Exact dimer ground states of a spin-½ chain with two dimers per cell

Each cell n ∈ ℤ has spins aₙ, bₙ, cₙ and dₙ of length ½ (ħ = 1), in that order. With Tₙ = aₙ + bₙ and Uₙ = cₙ + dₙ,

H = D + λV, D = Σₙ [0.5 Tₙ² + Uₙ²], V = Σₙ [dₙ·Tₙ₊₁ + cₙ·Tₙ + dₙ·Tₙ + 2 bₙ₊₁·Uₙ].

Singlets on these dimers have energy 0. Bracket the range −λ₋ ≤ λ ≤ λ₊ in which no state is lower.

Bounds are rounded outwards (lower ones down, upper ones up). Percentages come from the printed bounds.

If C is a spin, or a sum of spins, outside a dimer of total spin T, and has length at most ℓ, then −r T²/2 ≤ C·T ≤ ℓ T²/2, with r = 1 for ℓ = ½ and ℓ + 1 otherwise, the triplet being the worst case. H ≥ 0 as long as each dimer's term in D pays for its terms in λV.

For λ > 0, the terms of V, grouped by dimer, obey (dₙ₋₁ + cₙ + dₙ)·Tₙ ≥ −(5/2) Tₙ²/2 and 2 bₙ₊₁·Uₙ ≥ −2 Uₙ²/2, so λ₊ ≥ 2/5. H is also the sum of the translates of

0.5 T₂² + 0.6 U₁² + 0.4 U₂² + λ[d₁·T₂ + c₂·T₂ + d₂·T₂ + 2 b₂·U₁],

which on c₁…d₂ first turns negative at |λ| = 0.7161 for total spin 0, 0.7102 for 1 and 1.1661 for 2 (and no sooner for any other), so λ₊ ≥ 0.71.

Any state with ⟨λV⟩ < 0 wins once |λ| > ⟨D⟩/|⟨V⟩|. Trial states that gained little or nothing are left out. As a product state that repeats every cell, couple a₁ with c₁ to a singlet, so that ⟨a₁·c₁⟩ = −3/4; likewise d₁ with b₂. Per cell this has ⟨D⟩ = 9/4 and ⟨V⟩ = −3, so λ₊ ≤ 3/4. Matrix-product states of bond dimension χ give λ₊ ≤ 2.6798/3.6556 ≤ 0.7331 (χ = 4) and 2.5629/3.5392 ≤ 0.7242 (χ = 8). Sharing each term among its copies in a cluster, equally or optimally, gives these lower bounds on λ₊:

best cluster tried of each length | equal shares | optimized | short of 0.7242 by | time
c₁…d₂ | 0.643 | 0.710 | 2.0% | 0.03 s
b₁…d₂ | 0.643 | 0.710 | 2.0% | 0.03 s
c₁…b₃ | 0.610 | 0.713 | 1.5% | 0.06 s
d₁…d₃ | 0.535 | 0.7176 | 0.91% | 0.08 s
c₁…d₃ | 0.633 | 0.7215 | 0.37% | 0.2 s
b₁…d₃ | 0.633 | 0.7215 | 0.37% | 0.7 s
c₁…b₄ | 0.682 | 0.7220 | 0.30% | 3 s

So 0.722 ≤ λ₊ ≤ 0.7242. The lower bound comes from the row c₁…b₄, and the upper from the state with χ = 8, by separate certificates that are not printed.

For λ < 0, the terms of −V, grouped by dimer, obey −(dₙ₋₁ + cₙ + dₙ)·Tₙ ≥ −(3/2) Tₙ²/2 and −2 bₙ₊₁·Uₙ ≥ −Uₙ²/2, so λ₋ ≥ 2/3. H is also the sum of the translates of

0.25 T₁² + 0.25 T₂² + U₁² + λ[d₁·T₂ + c₁·T₁ + d₁·T₁ + 2 b₂·U₁],

which on a₁…b₂ first turns negative at |λ| = 4.6976 for total spin 0, 1.5542 for 1, 1.2873 for 2 and 1.2000 for 3, so λ₋ ≥ 1.2.

As a product state that repeats every cell, point a₁, b₁, c₁, d₁ up. Per cell this has ⟨D⟩ = 3 and ⟨V⟩ = 5/2, so λ₋ ≤ 6/5. So λ₋ = 6/5 exactly.